Particular solutions in a notched quadrilateral

The vertices are A(0, 0), B(4, 1), C(1, 2) and D(0, 3), anticlockwise. Enclose the lowest eigenvalues of the continuum −∇² with hard walls.

Bounds are rounded outwards (lower ones down, upper ones up), and the relative error ε is rounded up.

In polar coordinates about a corner, with θ = 0 on the next side and continuous across the polygon, write [ν] = J_ν(2.32r) sin νθ. If ν is a multiple of 180°/angle, this vanishes on both adjacent sides. The sum u of the terms below solves −∇²u = 2.32²u exactly, and is fitted to be small on the walls. Every fit starts from an accurate finite-element estimate of the level.

corner | angle | terms | r, θ at (1, 1.2) | value there
A | 75.96° | 0.01[2.370] | 1.562, 36.2° | 0.0046
B | 32.47° | −0.02[5.543] | 3.007, 14.6° | −0.0072
C | 206.57° | 1.29[0.871] − 0.94[1.743] − 0.02[2.614] + 0.45[3.486] + 0.96[4.357] − 0.28[5.228] − 0.59[6.100] | 0.8000, 135.0° | 0.9977
D | 45° | none | 2.059, 29.1° | 0

side | u at its midpoint, corner by corner | proved bound on its size along the side
AB | −0.0069 | 0.020
BC | −0.00180 | 0.0019
CD | −0.0004 + 0.0012 = 0.0008 | 0.0029
DA | −0.0002 + 0.0051 = 0.0049 | 0.020

On the disc of radius 0.75 about (1, 1.2), the angular mean of u is 0.995 J₀(2.32r), whose square integrates to 0.995²π×0.75²(J₀² + J₁²), with J₀ = 0.375 and J₁ = 0.580 at the rim. So ‖u‖ ≥ 0.913. Then ε = (wall maximum)√area/‖u‖ ≤ 0.020√5/0.913 ≤ 0.049, and Moler–Payne puts a level between 2.32²/(1 ± ε), in [5.13, 5.66]. It is λ₁, since finite elements prove λ₂ ≥ 10.2. Longer sums, with the wavenumber refitted, give:

terms | relative error ε | lower | upper | time
16 | 0.0076 | 5.338 | 5.421 | 0.2 s
24 | 0.0021 | 5.367 | 5.391 | 0.2 s
32 | 0.00059 | 5.3760 | 5.3824 | 0.3 s
40 | 0.00027 | 5.3777 | 5.3807 | 0.3 s
48 | 5.4×10⁻⁵ | 5.37888 | 5.37947 | 0.2 s

With one corner left out and all 32 terms placed at the others, ε is 0.076 without C (ν = 0.871), 0.00042 without B (ν = 5.543), 0.00042 without D (ν = 4) and 0.00030 without A (ν = 2.370).

Higher levels are enclosed in the same way, and numbered by finite-element bounds on their neighbours.

level | the one before ≤ | the next ≥ | ε, 48 terms | enclosure
2 | 5.38 | 13.8 | 8.7×10⁻⁵ | 10.3278 to 10.3297
3 | 10.4 | 16.3 | 5.4×10⁻⁵ | 14.0749 to 14.0766
4 | 14.1 | 21.7 | 6.2×10⁻⁶ | 16.57290 to 16.57312